Bounds from concavity in the extended Hubbard model of polypyrrole

An infinite chain of C4H3N units is modelled by one π orbital on each of the sites A, B, C, D (carbon); E (NH). Each cell's bonds, with the far end's cell offset in brackets, are of four types:
  α: A–B, C–D, with t = 2.6
  β: B–C, with t = 2.2
  γ: D–A(1), with t = 2.2
  δ: A–E, D–E, with t = 2.1
Coordination numbers are 3 for A and D, and 2 for B, C and E.

  H = Σ_bonds [−t T_ij + V q_i q_j] + Σ_sites [(U/2) q_i² + ε q_i],

with T_ij = Σ_σ (c†_iσ c_jσ + h.c.) and q_i = n_i − Z_i. Here V = 5 and U = 11; ε = 0, Z = 1 on A, B, C and D; ε = −1, Z = 2 on E. Energies are in eV. There are n = 6/5 electrons per site, or 6 per cell, and e is the ground-state energy per site. What do energy bounds at other values of V prove about w = ⟨∂H/∂V⟩ per site, in any ground state at V = 5?

Bounds on e and w are rounded outwards (lower ones down, upper ones up). Gaps come from the printed numbers.

Here w = 0.4⟨q_i q_j on α bonds⟩ + 0.2⟨q_i q_j on β bonds⟩ + 0.2⟨q_i q_j on γ bonds⟩ + 0.4⟨q_i q_j on δ bonds⟩, averaged over equivalent terms. The ground state at V = 5 is a trial state at any other V, so e(V) ≤ e(5) + (V − 5)w. A lower bound at a larger V therefore limits w from below, and one at a smaller V from above.

Lower bounds come from Anderson's argument. In a symmetry-averaged state equivalent terms have equal means, so one cell of H − μ Σ q_i has the same mean as any cluster operator h with the same total coefficient for each type of term. That mean is at least the lowest level of h over all particle numbers, or the sum of these if several clusters share h. The equivalent sites are A ~ D and B ~ C. The coefficients are optimized on the sites C0 D0 E0 A1 (I) and A0 B0 C0 D0 (II), and then on D0 A1 B1 C1 D1 E1 A2, in 1 s a point. Sites are named by position, so B1 is site B of cell 1. Upper bounds are from matrix-product states of bond dimension up to 56. The gap between the two is given relative to the energy that the upper bound gains over uncorrelated sites, filled at random so as to minimize just the on-site terms. These have energy 0.

At V = 5, with sites numbered from 1 as listed, the coefficients on four sites, at μ = 1.58, round to
  h on I = −2.57 T_12 − 2.2 T_24 − 4.2 T_23 + 8.81 q_2² + 1.06 q_4² + 2.02 q_1² + 5.5 q_3² + 6.16 q_1 q_2 + 5 q_2 q_4 + 10 q_2 q_3 − 2.58 q_3 − 1.05 q_2 − 0.38 q_4 − 0.13 q_1.
  h on II = −2.63(T_12 + T_34)/2 − 2.2 T_23 + 1.13(q_1² + q_4²)/2 + 8.98(q_2² + q_3²)/2 + 3.84(q_1 q_2 + q_3 q_4)/2 + 5 q_2 q_3 − 1.73(q_1 + q_4)/2 − 3.03(q_2 + q_3)/2.
With 0, 1, 2, … electrons the lowest levels are about 71.77, 29.12, 1.88, −5.64, −6.279, −6.283, −6.284, 0.79, 21.49 on I; 23.71, 8.44, −0.53, −2.85, −4.614, −4.611, −4.11, 1.93, 14.19 on II. The proved minima give e ≥ [−6.2841 − 4.6136]/5 ≥ −2.180.

At V = 10, the coefficients on four sites, at μ = 11.27, round to
  h on I = −2.13 T_12 − 2.2 T_24 − 4.2 T_23 + 5.38 q_2² + 4.43 q_4² + 3.6 q_1² + 5.5 q_3² + 9.38 q_1 q_2 + 10 q_2 q_4 + 20 q_2 q_3 − 12.27 q_3 − 9.42 q_2 − 4.93 q_4 − 3.82 q_1.
  h on II = −3.07(T_12 + T_34)/2 − 2.2 T_23 + 1.19(q_1² + q_4²)/2 + 7.4(q_2² + q_3²)/2 + 10.62(q_1 q_2 + q_3 q_4)/2 + 10 q_2 q_3 − 8.19(q_1 + q_4)/2 − 18.72(q_2 + q_3)/2.
The levels are about 137.50, 62.48, −1.44, −10.080, −10.076, −10.080, −10.087, −3.00, 14.62 on I; 56.12, 25.44, 3.18, −6.30, −13.939, −13.944, −13.945, −9.78, 2.30 on II. The proved minima give e ≥ [−10.0867 − 13.9452]/5 ≥ −4.807. A separate certificate, not shown, has less rounded coefficients, and its own minima over all particle numbers give −4.806.

The table's other lower bounds, including all those on 7 sites, come from separate certificates that are not shown. Unless stated otherwise, what follows uses the better lower bound in each row.
V | lower bound, 4 sites | lower bound, 7 sites | upper bound | gap
0 | −1.477 | −1.267 | – | –
1.25 | −1.603 | −1.372 | – | –
2.5 | −1.751 | −1.498 | −1.427 | 5.0%
3.75 | −1.933 | −1.655 | – | –
5 | −2.180 | −1.866 | −1.763 | 5.8%
7.5 | −3.210 | −2.708 | – | –
10 | −4.806 | −4.277 | −4.242 | 0.83%
15 | −8.391 | −7.999 | – | –
20 | −12.143 | −11.888 | – | –

The chords from V = 5 are:
  to 0: w ≤ (−1.763 + 1.267)/5 ≤ −0.099
  to 1.25: w ≤ (−1.763 + 1.372)/3.75 ≤ −0.104
  to 2.5: w ≤ (−1.763 + 1.498)/2.5 ≤ −0.106
  to 3.75: w ≤ (−1.763 + 1.655)/1.25 ≤ −0.086
  to 7.5: w ≥ (−2.708 + 1.763)/2.5 ≥ −0.378
  to 10: w ≥ (−4.277 + 1.763)/5 ≥ −0.503
  to 15: w ≥ (−7.999 + 1.763)/10 ≥ −0.624
  to 20: w ≥ (−11.888 + 1.763)/15 ≥ −0.675
So −0.378 ≤ w ≤ −0.106, from V = 7.5 and 2.5. The trial state has −0.181 (uncertified). With four sites the range is −0.579 to −0.057. The short chord to 3.75 is not the best, and over so small a step the gap 0.103 amounts to 0.082 in w.

At V = 2.5 the best chords go to 5 and 0: w ≥ (−1.866 + 1.427)/2.5 ≥ −0.176 and w ≤ (−1.427 + 1.267)/2.5 ≤ −0.064, against −0.103 in the trial state.
At V = 10 the best chords go to 15 and 7.5: w ≥ (−7.999 + 4.242)/5 ≥ −0.752 and w ≤ (−4.242 + 2.708)/2.5 ≤ −0.613, against −0.711 in the trial state.
Thus w falls by at least 0.437 from V = 2.5 to 10. Concavity also fills in the table: e(6.25) is at least the average of −1.866 and −2.708, so at least −2.287, and at most −1.763 + 1.25 × (−0.106) ≤ −1.895 eV.